Checking a proposed bound for the Majorana–Hubbard model on a sawtooth ring of three triangles

The γᵢ are Hermitian, with γᵢγⱼ + γⱼγᵢ = 2δᵢⱼ, and act on 8 states, of both fermion parities. A string is a Hermitian product such as iγ₁γ₂, and squares to 1. A bound on the lowest eigenvalue E₀ is claimed by adding the numbered lines. Is the proof sound, and is the claim true?
  (a) H = −2iγ₁γ₂ − 2iγ₁γ₃ − 2iγ₁γ₅ − 2iγ₁γ₆ − 2iγ₂γ₃ − 2iγ₃γ₄ − 2iγ₃γ₅ − 2iγ₄γ₅ − 2iγ₅γ₆ + 3γ₁γ₂γ₃γ₅ + 2γ₂γ₃γ₅γ₆
    (1) −2iγ₂γ₃ − 2iγ₅γ₆ + 2γ₂γ₃γ₅γ₆ ≥ −2, as the strings commute, and their product keeps the three terms from all being negative
    (2) −2iγ₁γ₂ − 2iγ₁γ₃ − 2iγ₁γ₅ − 2iγ₁γ₆ ≥ −4, as these anticommute
    (3) −2iγ₃γ₄ + 3γ₁γ₂γ₃γ₅ − 2iγ₄γ₅ ≥ −√17, as these anticommute
    (4) −2iγ₃γ₅ ≥ −2
    Claim: E₀ ≥ −8 − √17
  (b) H = 2iγ₁γ₂ + 2iγ₁γ₃ + 2iγ₁γ₅ + 2iγ₁γ₆ + 2iγ₂γ₃ + 2iγ₃γ₄ + 2iγ₃γ₅ + 2iγ₄γ₅ + 2iγ₅γ₆ + 3γ₁γ₂γ₃γ₆ + 3γ₁γ₂γ₄γ₅ + 3γ₁γ₃γ₅γ₆ + 3γ₂γ₃γ₄γ₅
    (1) 2iγ₁γ₂ + 2iγ₁γ₅ + 3γ₂γ₃γ₄γ₅ ≥ −√17, as these anticommute
    (2) 2iγ₁γ₃ + 2iγ₂γ₃ + 2iγ₃γ₄ + 2iγ₃γ₅ + 3γ₁γ₂γ₄γ₅ ≥ −5, as these anticommute
    (3) 2iγ₄γ₅ ≥ −2
    (4) 2iγ₁γ₆ + 2iγ₅γ₆ ≥ −2√2, as these anticommute
    (5) 3γ₁γ₂γ₃γ₆ ≥ −3
    Claim: E₀ ≥ −10 − 2√2 − √17

Proved bounds are rounded outwards (lower ones down, upper ones up). Percentages come from the rounded numbers as printed.

(a) Line by line:
(1) (−iγ₂γ₃)(−iγ₅γ₆) = −γ₂γ₃γ₅γ₆, so when the first two terms are negative the third is negative too. The least value is −6, not −2.
(2) (−2iγ₁γ₂ − 2iγ₁γ₃ − 2iγ₁γ₅ − 2iγ₁γ₆)² = 16, so the minimum is −4.
(3) (−2iγ₃γ₄ + 3γ₁γ₂γ₃γ₅ − 2iγ₄γ₅)² = 17, so the minimum is −√17.
(4) (−2iγ₃γ₅)² = 4, so the minimum is −2.
The left sides add up to H. With line (1) corrected, the argument proves only E₀ ≥ −6 − 4 − √17 − 2 = −12 − √17 ≥ −16.1232, against the claimed −8 − √17 ≈ −12.1231.

For an upper bound, start from the uniform mixture with iγ₂γ₃ = iγ₅γ₆ = 1. With c = cos θ and s = sin θ, U = exp(iθG/2) has U†PU = cP + i·sPG if P anticommutes with G. Apply U in turn for
  G = iγ₁γ₆, c₁ = 3/5, s₁ = 4/5
  G = iγ₂γ₅, c₂ = 4/5, s₂ = −3/5
  G = iγ₁γ₂, c₃ = 15/17, s₃ = −8/17
  G = iγ₂γ₄, c₄ = 24/25, s₄ = −7/25
Only products of the fixed strings have nonzero means in the starting state, so ⟨iγ₁γ₂⟩ = −s₁s₂c₄ = 288/625, ⟨iγ₁γ₃⟩ = −c₂s₃ = 32/85, ⟨iγ₁γ₅⟩ = s₁c₂c₃ = 48/85, ⟨iγ₁γ₆⟩ = c₁s₂s₃ = 72/425, ⟨iγ₂γ₃⟩ = c₂c₃c₄ = 288/425, ⟨iγ₃γ₄⟩ = −c₂c₃s₄ = 84/425, ⟨iγ₃γ₅⟩ = −s₂ = 3/5, ⟨iγ₄γ₅⟩ = s₁c₂s₃s₄ = 896/10625, ⟨iγ₅γ₆⟩ = c₁c₂ = 12/25, ⟨γ₁γ₂γ₃γ₅⟩ = −s₁c₄ = −96/125, ⟨γ₂γ₃γ₅γ₆⟩ = −c₁c₃c₄ = −216/425. This gives ⟨H⟩ = −2·(288/625) − 2·(32/85) − 2·(48/85) − 2·(72/425) − 2·(288/425) − 2·(84/425) − 2·(3/5) − 2·(896/10625) − 2·(12/25) + 3·(−96/125) + 2·(−216/425) ≤ −10.5424. That does not contradict the claim.

On any set of mutually anticommuting strings P, Σ⟨P⟩² ≤ 1, because the operator Σ⟨P⟩P has the mean Σ⟨P⟩² and squares to that same number. These inequalities can be added with weights. The weighted sets
  3 × {iγ₁γ₃, iγ₂γ₃, iγ₃γ₄, iγ₃γ₅}
  1 × {iγ₁γ₅, iγ₃γ₅, iγ₄γ₅, iγ₅γ₆}
  2 × {iγ₄γ₅, iγ₅γ₆, γ₁γ₂γ₃γ₅}
  1 × {iγ₁γ₆, iγ₅γ₆, γ₁γ₂γ₃γ₅}
  4 × {iγ₁γ₂, iγ₁γ₃, iγ₁γ₅, iγ₁γ₆, γ₂γ₃γ₅γ₆}
  2 × {iγ₃γ₄, iγ₄γ₅, γ₁γ₂γ₃γ₅, γ₂γ₃γ₅γ₆}
add up to 4⟨iγ₁γ₂⟩² + 7⟨iγ₁γ₃⟩² + 5⟨iγ₁γ₅⟩² + 5⟨iγ₁γ₆⟩² + 3⟨iγ₂γ₃⟩² + 5⟨iγ₃γ₄⟩² + 4⟨iγ₃γ₅⟩² + 5⟨iγ₄γ₅⟩² + 4⟨iγ₅γ₆⟩² + 5⟨γ₁γ₂γ₃γ₅⟩² + 6⟨γ₂γ₃γ₅γ₆⟩² ≤ 13. By Cauchy–Schwarz, with each squared coupling divided by its coefficient in that sum,
  ⟨H⟩² ≤ 13·(4/4 + 4/7 + 4/5 + 4/5 + 4/3 + 4/5 + 4/4 + 4/5 + 4/4 + 9/5 + 4/6) = 962/7,
so E₀ ≥ −11.7230. The claim is true, though its proof was not sound.

Hence −11.7230 ≤ E₀ ≤ −10.5424, a gap of 11% of the trial energy's depth below the spectrum's mean (at 0). Numerically (uncertified) E₀ ≈ −11.5361, so the upper bound has 84% of the slack.

(b) Line by line:
(1) (2iγ₁γ₂ + 2iγ₁γ₅ + 3γ₂γ₃γ₄γ₅)² = 17, so the minimum is −√17.
(2) (2iγ₁γ₃ + 2iγ₂γ₃ + 2iγ₃γ₄ + 2iγ₃γ₅ + 3γ₁γ₂γ₄γ₅)² = 25, so the minimum is −5.
(3) (2iγ₄γ₅)² = 4, so the minimum is −2.
(4) (2iγ₁γ₆ + 2iγ₅γ₆)² = 8, so the minimum is −2√2.
(5) (3γ₁γ₂γ₃γ₆)² = 9, so the minimum is −3.
The left sides add up to H − (3γ₁γ₃γ₅γ₆), not to H. With the missing term bounded by its size, the argument proves only E₀ ≥ −√17 − 5 − 2 − 2√2 − 3 − 3 = −13 − 2√2 − √17 ≥ −19.9516, against the claimed −10 − 2√2 − √17 ≈ −16.9515.

For an upper bound, start from the state with iγ₁γ₂ = iγ₃γ₄ = iγ₅γ₆ = −1. Apply U in turn for
  G = iγ₄γ₆, c₁ = 3/5, s₁ = 4/5
  G = iγ₂γ₆, c₂ = 3/5, s₂ = 4/5
  G = iγ₂γ₃, c₃ = 21/29, s₃ = 20/29
  G = iγ₄γ₅, c₄ = 12/13, s₄ = 5/13
Then ⟨iγ₁γ₂⟩ = −c₂c₃ = −63/145, ⟨iγ₁γ₃⟩ = −c₂s₃ = −12/29, ⟨iγ₁γ₅⟩ = 0, ⟨iγ₁γ₆⟩ = ⟨γ₂γ₃γ₄γ₅⟩ = −s₂ = −4/5, ⟨iγ₂γ₃⟩ = −s₁s₂ = −16/25, ⟨iγ₃γ₄⟩ = −c₁c₃c₄ + c₁s₂s₃s₄ = −516/1885, ⟨iγ₃γ₅⟩ = −c₁s₂s₃c₄ − c₁c₃s₄ = −891/1885, ⟨iγ₄γ₅⟩ = ⟨γ₁γ₂γ₃γ₆⟩ = −s₁ = −4/5, ⟨iγ₅γ₆⟩ = −c₁c₂c₄ = −108/325, ⟨γ₁γ₂γ₄γ₅⟩ = −s₁c₂c₃ = −252/725, ⟨γ₁γ₃γ₅γ₆⟩ = −c₁s₃c₄ − c₁s₂c₃s₄ = −972/1885. This gives ⟨H⟩ = 2·(−63/145) + 2·(−12/29) + 2·(−4/5) + 2·(−16/25) + 2·(−516/1885) + 2·(−891/1885) + 2·(−4/5) + 2·(−108/325) + 3·(−4/5) + 3·(−252/725) + 3·(−972/1885) + 3·(−4/5) ≤ −15.7237. That does not contradict the claim.

The weighted sets
  3 × {iγ₁γ₃, iγ₂γ₃, iγ₃γ₄, iγ₃γ₅, γ₁γ₂γ₄γ₅}
  4 × {iγ₁γ₂, iγ₁γ₃, iγ₁γ₅, γ₂γ₃γ₄γ₅}
  2 × {iγ₁γ₅, iγ₃γ₅, iγ₅γ₆, γ₁γ₂γ₃γ₆}
  3 × {iγ₁γ₆, iγ₅γ₆, γ₁γ₂γ₄γ₅}
  3 × {iγ₃γ₄, iγ₄γ₅, γ₁γ₃γ₅γ₆}
  2 × {iγ₃γ₄, γ₁γ₂γ₃γ₆, γ₁γ₃γ₅γ₆}
add up to 4⟨iγ₁γ₂⟩² + 7⟨iγ₁γ₃⟩² + 6⟨iγ₁γ₅⟩² + 3⟨iγ₁γ₆⟩² + 3⟨iγ₂γ₃⟩² + 8⟨iγ₃γ₄⟩² + 5⟨iγ₃γ₅⟩² + 3⟨iγ₄γ₅⟩² + 5⟨iγ₅γ₆⟩² + 4⟨γ₁γ₂γ₃γ₆⟩² + 6⟨γ₁γ₂γ₄γ₅⟩² + 5⟨γ₁γ₃γ₅γ₆⟩² + 4⟨γ₂γ₃γ₄γ₅⟩² ≤ 17. By Cauchy–Schwarz,
  ⟨H⟩² ≤ 17·(4/4 + 4/7 + 4/6 + 4/3 + 4/3 + 4/8 + 4/5 + 4/3 + 4/5 + 9/4 + 9/6 + 9/5 + 9/4) = 57613/210,
so E₀ ≥ −16.5635. The claim is true, though its proof was not sound.

Hence −16.5635 ≤ E₀ ≤ −15.7237, a gap of 5.3% of the trial energy's depth below the spectrum's mean (at 0). Numerically E₀ ≈ −15.8226, so the lower bound has 88% of the slack.